A correlation in the four-state Potts ferromagnet on the hyperkagome lattice

The infinite hyperkagome lattice has sites A to F in each cell (x,y,z). The bonds are A–B(1,0,0), A–C, A–D, A–F(0,0,−1), B–C, B–E, B–F(−1,0,−1), C–D, C–E, D–E(0,−1,0), D–F, E–F(0,1,0) and their translates, where a bare letter means cell 0. Each site has one of the colours a, b, c, d, and δᵢⱼ is 1 for equal colours and 0 otherwise. The Boltzmann weight has a factor 2^δᵢⱼ for each bond. Bound ⟨δᵢⱼ⟩ on sites C and E, averaged over the lattice's symmetries, in any periodic Gibbs state.

Bounds are rounded outwards (lower ones down, upper ones up), and the gaps between them come from the printed numbers.

Averaging over lattice symmetries and permuting the colours keeps a state Gibbs. In a Gibbs state any finite set of free sites has Boltzmann probabilities given its boundary (the Dobrushin–Lanford–Ruelle equations), but the boundary's distribution is unknown. So any quantity's average lies between its least and greatest conditional mean, and terms that average to zero by symmetry may be added to it first. The tables give these conditional means, with one boundary state for each distinct row of means, and in each ⟨X⟩ is the wanted average.

Let site 0 = A be free, with the boundary 1 = B(1,0,0), 2 = C, 3 = D, 4 = F(0,0,−1). Take X = (δ₀₁ + δ₀₂ + δ₀₃ + δ₀₄)/4 and Y = (δ₁₄ + δ₂₃)/2. By symmetry ⟨X⟩ = ⟨Y⟩.
boundary | odds a:b:c:d | X | Y | X + (1/6)(X − Y) | X + (4/5)(X − Y)
aaaa | 16:1:1:1 | 16/19 | 1 | 0.816 | 0.716
aaab | 8:2:1:1 | 13/24 | 1/2 | 0.549 | 0.575
aabb | 4:4:1:1 | 2/5 | 0 | 0.467 | 18/25
aabc | 4:2:2:1 | 1/3 | 0 | 0.389 | 0.600
abba | 4:4:1:1 | 2/5 | 1 | 0.300 | −0.080
abbc | 2:4:2:1 | 1/3 | 1/2 | 0.306 | 0.200
abcd | 1:1:1:1 | 1/4 | 0 | 7/24 | 0.450
X + (1/6)(X − Y) is least at abcd, so ⟨X⟩ ≥ 7/24. X + (4/5)(X − Y) is greatest at aabb, so ⟨X⟩ ≤ 18/25.

Let sites 0 = A and 1 = B(1,0,0) be free, with the boundary 2 = C, 3 = D, 4 = F(0,0,−1), 5 = C(1,0,0), 6 = E(1,0,0). Take X = δ₀₁, Y = (δ₀₂ + δ₀₃ + δ₀₄ + δ₁₄ + δ₁₅ + δ₁₆ + δ₂₃ + δ₅₆)/8 and V = (δ₀₄ + δ₁₄)/2. By symmetry ⟨X⟩ = ⟨Y⟩ and ⟨X⟩ = ⟨V⟩.
boundary | X | Y | V | X − (1/9)(X − Y) + (2/7)(X − V) | X + (4/7)(X − Y) + (3/7)(X − V)
aaaaa | 67/94 | 161/188 | 38/47 | 0.701 | 0.590
aaaab | 18/31 | 147/248 | 43/62 | 0.550 | 0.525
aaabb | 2/5 | 27/40 | 59/110 | 0.392 | 0.184
aaabc | 3/7 | 25/49 | 55/98 | 0.400 | 0.325
aabaa | 22/43 | 101/172 | 10/43 | 0.600 | 0.588
aabab | 18/41 | 145/328 | 16/41 | 0.453 | 0.458
aabac | 30/71 | 223/568 | 19/71 | 0.463 | 0.506
aabbc | 30/79 | 273/632 | 32/79 | 0.378 | 0.339
aabcc | 26/77 | 169/308 | 20/77 | 0.383 | 0.250
aabcd | 6/17 | 103/272 | 19/68 | 0.377 | 0.370
abaab | 22/43 | 29/86 | 24/43 | 0.479 | 178/301
abaac | 42/85 | 57/170 | 48/85 | 0.456 | 0.555
ababc | 30/71 | 19/71 | 30/71 | 0.405 | 0.511
abacd | 2/5 | 37/140 | 3/7 | 3323/8820 | 0.465
abcab | 13/31 | 27/124 | 9/31 | 0.434 | 0.590
abcad | 24/61 | 13/61 | 18/61 | 0.402 | 0.539
X − (1/9)(X − Y) + (2/7)(X − V) is least at abacd, so ⟨X⟩ ≥ 3323/8820. X + (4/7)(X − Y) + (3/7)(X − V) is greatest at abaab, so ⟨X⟩ ≤ 178/301.

Let sites 0 = F(0,0,−1), 1 = A and 2 = B(1,0,0) be free, with the boundary 3 = D(0,0,−1), 4 = E(0,−1,−1), 5 = C, 6 = D, 7 = C(1,0,0), 8 = E(1,0,0). Take X = (δ₀₁ + δ₀₂ + δ₁₂)/3 and Y = (δ₀₃ + δ₀₄ + δ₁₅ + δ₁₆ + δ₂₇ + δ₂₈)/6. By symmetry ⟨X⟩ = ⟨Y⟩.
boundary | X | Y | X − (2/7)(X − Y) | X + (6/7)(X − Y)
aaaaaa | 334/505 | 376/505 | 0.685 | 298/505
aaaaab | 101/180 | 211/360 | 0.568 | 0.540
aaaabb | 157/352 | 51/88 | 0.484 | 0.332
aaaabc | 143/309 | 478/927 | 0.478 | 0.417
aaabab | 412/831 | 126/277 | 0.484 | 0.531
aaabac | 88/181 | 0.448 | 0.475 | 0.519
aaabbb | 130/297 | 146/297 | 0.453 | 0.392
aaabbc | 72/167 | 0.4085 | 0.425 | 0.451
aaabcc | 76/187 | 0.468 | 0.424 | 0.354
aaabcd | 44/105 | 2/5 | 0.414 | 0.435
aabbcc | 218/605 | 28/55 | 0.403 | 0.233
aabbcd | 49/132 | 349/792 | 0.391 | 0.312
aabcbc | 295/723 | 94/241 | 0.403 | 0.423
aabcbd | 62/157 | 538/1413 | 3866/9891 | 0.407
ababab | 19/39 | 43/117 | 0.453 | 0.590
ababac | 101/222 | 115/333 | 0.424 | 0.549
ababcd | 44/105 | 101/315 | 0.391 | 0.503
abacad | 96/217 | 73/217 | 0.412 | 0.533
abacbc | 93/215 | 71/215 | 0.403 | 0.520
X − (2/7)(X − Y) is least at aabcbd, so ⟨X⟩ ≥ 3866/9891. X + (6/7)(X − Y) is greatest at aaaaaa, so ⟨X⟩ ≤ 298/505.

Using every such identity gives a linear program for the boundary states' probabilities. Each row below adds one set of free sites, which replaces any that it contains. Gaps are relative to |⟨δᵢⱼ⟩ − 1/4|, the distance from random states, which is 0.188 at the Monte Carlo estimate ⟨δᵢⱼ⟩ ≈ 0.438.
region added | unknowns | ⟨δᵢⱼ⟩ ≥ | ⟨δᵢⱼ⟩ ≤ | gap | time
each single site | 9 | 0.294 | 0.717 | 225% | <0.01 s
A, B(1,0,0) | 31 | 0.386 | 0.590 | 109% | 0.01 s
F(0,0,−1), A, B(1,0,0) | 47 | 0.391 | 0.590 | 106% | 0.02 s
A, C, B(1,0,0) | 154 | 0.401 | 0.553 | 81% | 0.1 s
A, C, D, B(1,0,0) | 715 | 0.416 | 0.492 | 40% | 10 s

In row 3, the range is [0.360, 0.662] from one region and its own symmetries alone, the same with identities between single sites and [0.391, 0.590] with those between pairs. The largest shifts, in total variation, that each neighbour alone can cause in a site's distribution sum to as much as 4×4/15 ≈ 1.07, so Dobrushin's criterion does not apply. With the weight 2^(δᵢⱼ) changed to w^(δᵢⱼ), row 3 gives [0.294, 0.305] at w = 5/4, [0.333, 0.379] at w = 3/2, [0.454, 0.897] at w = 3 and [0.500, 0.989] at w = 5.